The transverse-field Ising model on a ring of 3 linked tetrahedra, at Γ = 0.5

With Pauli matrices on 12 sites, H = C − Γ Σ Xᵢ and C = Σ J ZᵢZⱼ over 21 bonds:
J = −1 on the path 1–2–…–12, 1–3, 1–4, 1–12, 2–4, 5–7, 5–8, 6–8, 9–11, 9–12, 10–12
Bound the lowest energy E₀.

Bounds are rounded outwards (lower ones down, upper ones up), and the values g(b) are rounded down before they are summed. Errors come from the printed bounds.

C is least, −21, in 2 configurations, such as all up. So −21 − 12×0.5 = −27 ≤ E₀ ≤ −21. Give each site half of its bonds' energy, of size at most ½Σ|J|. Xᵢ anticommutes with that, so E₀ ≥ −6×√(0.5² + 1.5²) − 6×√(0.5² + 2²) ≥ −21.857.

No off-diagonal element is positive, so E₀ ≥ min Hψ/ψ over configurations, for any ψ > 0 (Barta). Take ψ = r^(C/2) with r = 0.52. If flipping site i raises C by 2bᵢ, then Hψ/ψ = Σ g(bᵢ) with g(b) = −b/2 − 0.5×0.52ᵇ, which is at least −2.037 at b = 4, −1.571 at 3, −1.136 at 2, −0.76 at 1, −0.5 at 0, −0.462 at −1, −0.85 at −2, −2.056 at −3, −4.839 at −4. The worst configuration at each value of C:
C | configurations | down spins of the worst | Hψ/ψ
−21 | 2 | {} | 6g(4) + 6g(3) ≥ −21.648
−17 | 6 | {1,2,3,4} | 2g(4) + 6g(3) + 4g(2) ≥ −18.044
−15 | 12 | {2} | 4g(4) + 4g(3) + 2g(2) + g(1) + g(−3) ≥ −19.52
−13 | 42 | {1} | 3g(4) + 4g(3) + 2g(2) + 2g(1) + g(−4) ≥ −21.026
−11 | 72 | {1,2,4} | 2g(4) + 4g(3) + 2g(2) + g(1) + 2g(0) + g(−3) ≥ −16.446
−9 | 78 | {1,2,3,4,8} | 4g(3) + 4g(2) + 2g(1) + g(0) + g(−4) ≥ −17.687
−7 | 228 | {2,5} | 2g(4) + 2g(3) + 2g(2) + 3g(1) + g(0) + g(−3) + g(−4) ≥ −19.163
−5 | 390 | {1,5} | g(4) + 2g(3) + 2g(2) + 4g(1) + g(0) + 2g(−4) ≥ −20.669
−3 | 400 | {1,2,5} | g(4) + 2g(3) + 2g(2) + 2g(1) + 2g(−1) + 2g(−2) + g(−4) ≥ −16.434
−1 | 498 | {4,5,6,7,9} | 3g(2) + 6g(1) + g(−2) + 2g(−4) ≥ −18.496
1 | 756 | {2,5,9} | 2g(2) + 5g(1) + 2g(0) + g(−3) + 2g(−4) ≥ −18.806
3 | 846 | {1,5,9} | 6g(1) + 3g(0) + 3g(−4) ≥ −20.577
5 | 552 | {1,2,5,9} | 4g(1) + 2g(0) + 2g(−1) + 2g(−2) + 2g(−4) ≥ −16.342
7 | 186 | {1,2,5,6,9} | 2g(1) + g(0) + 4g(−1) + 4g(−2) + g(−4) ≥ −12.107
9 | 28 | {1,2,5,6,9,10} | 6g(−1) + 6g(−2) ≥ −7.872
So Barta's bound is E₀ ≥ −21.648.

The eigenvector certifies −21.43824 ≤ E₀ ≤ −21.43823. It has mean X ≈ 0.15, and weight ≈ 0.94 on the 2 minima of C. Optimized Barta and Rayleigh bounds, with sizes counted after symmetry, and errors from that upper end relative to the 0.43823 that it gains below −21:
  log ψ ∝ C (1 parameter): −21.615 (40%) and −21.097 (78%)
  a weight per bond (4 parameters): −21.471 (7.5%) and −21.291 (34%)
  + ZᵢZⱼ at distance 2 (6 parameters): −21.464 (5.9%) and −21.410 (6.4%)
  + all ZᵢZⱼ (9 parameters): −21.452 (3.1%) and −21.4307 (1.7%)
  + any function of each bᵢ (12 parameters): −21.4399 (0.38%) and −21.4366 (0.37%)
Minimizing ⟨H⟩ subject only to ⟨O†O⟩ ≥ 0 needs no enumeration. It gives −21.516 (18%; 29 moments) with O spanned by 1 and single Paulis, −21.516 (18%; 66 moments) with bond ZZ too and −21.43879 (0.13%; 402 moments, 0.5 s) with all bond strings.

The two simple lower bounds at other fields, each retuned:
Γ | anticommutation ≥ | r | Barta ≥ | E₀ ≤
0.25 | −21.22 | 0.43 | −21.18 | −21.10
1 | −24.24 | 0.626 | −23.40 | −22.76
3 | −41.76 | 0.8305 | −39.88 | −38.43
10 | −121.86 | 0.949 | −120.95 | −120.57